Delsarte–Yudin bounds for 61 pure states on ℂP² with the Hertzian repulsion max(0, 1 − r/0.8)^(5/2)

N = 61 pure states of a system with 3 levels act as classical particles. Unit vectors x and y have the distance r = √(1 − |⟨x,y⟩|²). The energy E sums max(0, 1 − r/0.8)^(5/2) over all 1830 pairs, and E₀ is its minimum. Particles may coincide.

Bounds are rounded outwards (lower ones down, upper ones up). Gaps and the slack on the trial come from the printed bounds, and shares of the slack are rounded so that they add up.

Write max(0, 1 − r/0.8)^(5/2) as f(t), with t = |⟨x,y⟩|². The zonal polynomials of ℂP² are P₁ = (3t − 1)/2, P₂ = (10t² − 8t + 1)/3, P₃ = (35t³ − 45t² + 15t − 1)/4, P₄ = (126t⁴ − 224t³ + 126t² − 24t + 1)/5, P₅ = (462t⁵ − 1050t⁴ + 840t³ − 280t² + 35t − 1)/6, … By the addition theorem, each structure factor S_k = 1 + (2/61) Σ_pairs P_k(t) is a sum of squares. For h = Σ c_k P_k,
E = 1860.5 c₀ − 30.5 h(1) + Σ_pairs (f − h) + 30.5 Σ_(k≥1) c_k S_k,
so E₀ ≥ 1860.5 c₀ − 30.5 h(1) if h ≤ f and c₁, c₂, … ≥ 0. Numerically f = 0.0175 + 0.0976 P₁ + 0.178 P₂ + 0.172 P₃ + 0.107 P₄ + 0.0616 P₅ + 0.0501 P₆ + 0.0406 P₇ + 0.0278 P₈ + … No coefficient with 1 ≤ k ≤ 20 is below −10⁻⁵.

Linear programs find h, and interval arithmetic proves h ≤ f. The dual optimum (uncertified) gives a particle w partners at each contact point t, and its first negative S_k shows the least degree worth trying next. Up to degree 1 nothing beats h = 0 noticeably.
degree | t (w) with w ≥ 0.01 | f(t) | lower bound | next S_k ≤ −0.002 (k ≤ 20) | seconds
2 | 0 (19.2), 0.474 (40.8) | 0, 0.003 | 3.3 | S₃ = −6.6 | 0.03
3 | 0.14 (35.7), 0.591 (24.3) | 0, 0.018 | 13.29 | S₄ = −2.5 | 0.04
4 | 0 (7.8), 0.216 (31.6), 0.483 (4.9), 0.646 (15.7) | 0, 0, 0.003, 0.033 | 16.374 | S₇ = −1.2 | 0.05
7 | 0.019 (9.5), 0.215 (28), 0.448 (7.7), 0.653 (14.8) | 0, 0, 0.001, 0.036 | 16.473 | – | 0.06

The best of 300 descents has, numerically, 61 inequivalent sites, with t from 0.0002 to 0.743. Its S_k start 7.5×10⁻⁵, 0.00013, 0.00055, 0.0051, 1.1, 2.5, 0.55, 0.70. Its verified energy gives 16.473 ≤ E₀ ≤ 16.655. Random positions average 31.95, so the correlation energy (the amount that the upper bound saves) is 15.30. Relative to the correlation energy, the gap is 87% at degree 2, 22% at 3, 1.8% at 4 and 1.2% at 7.

A short certificate is exactly
h = 0.015624 + 0.08546 P₁ + 0.1462 P₂ + 0.11963 P₃ + 0.04311 P₄ + 0.00299 P₇,
with h ≤ f proved on 31 subintervals. It has h(1) = 0.413014 against f(1) = 1, so E₀ ≥ 16.471. Its slack on the trial is 0.184. From unrounded values, the S_k supply 32.4% of that, including S₄ (3.7%) and S₇ (27.2%). The table shares out the rest, assigning the trial's pairs to the nearest local minimum of f − h.
t | P₁, P₂, P₃, P₄, P₇ | f | h | pairs | share of slack
0.019 | −0.472, 0.284, −0.183, 0.118, −0.013 | 0 | −0.000002 | 330 | 7.3%
0.215 | −0.178, −0.086, 0.123, −0.059, −0.036 | 0 | −6×10⁻⁸ | 793 | 23.9%
0.448 | 0.172, −0.192, −0.041, 0.094, 0.004 | 0.001357 | 0.001356 | 260 | 12.9%
0.653 | 0.48, 0.013, −0.162, −0.081, 0.006 | 0.035697 | 0.035695 | 447 | 23.5%

The same h gives E₀ ≥ 0.007812N² − 0.206507N for every N.
N | lower | upper
59 | 15.009 | 15.175
60 | 15.732 | 15.909
61 | 16.471 | 16.655
62 | 17.225 | 17.421
63 | 17.995 | 18.201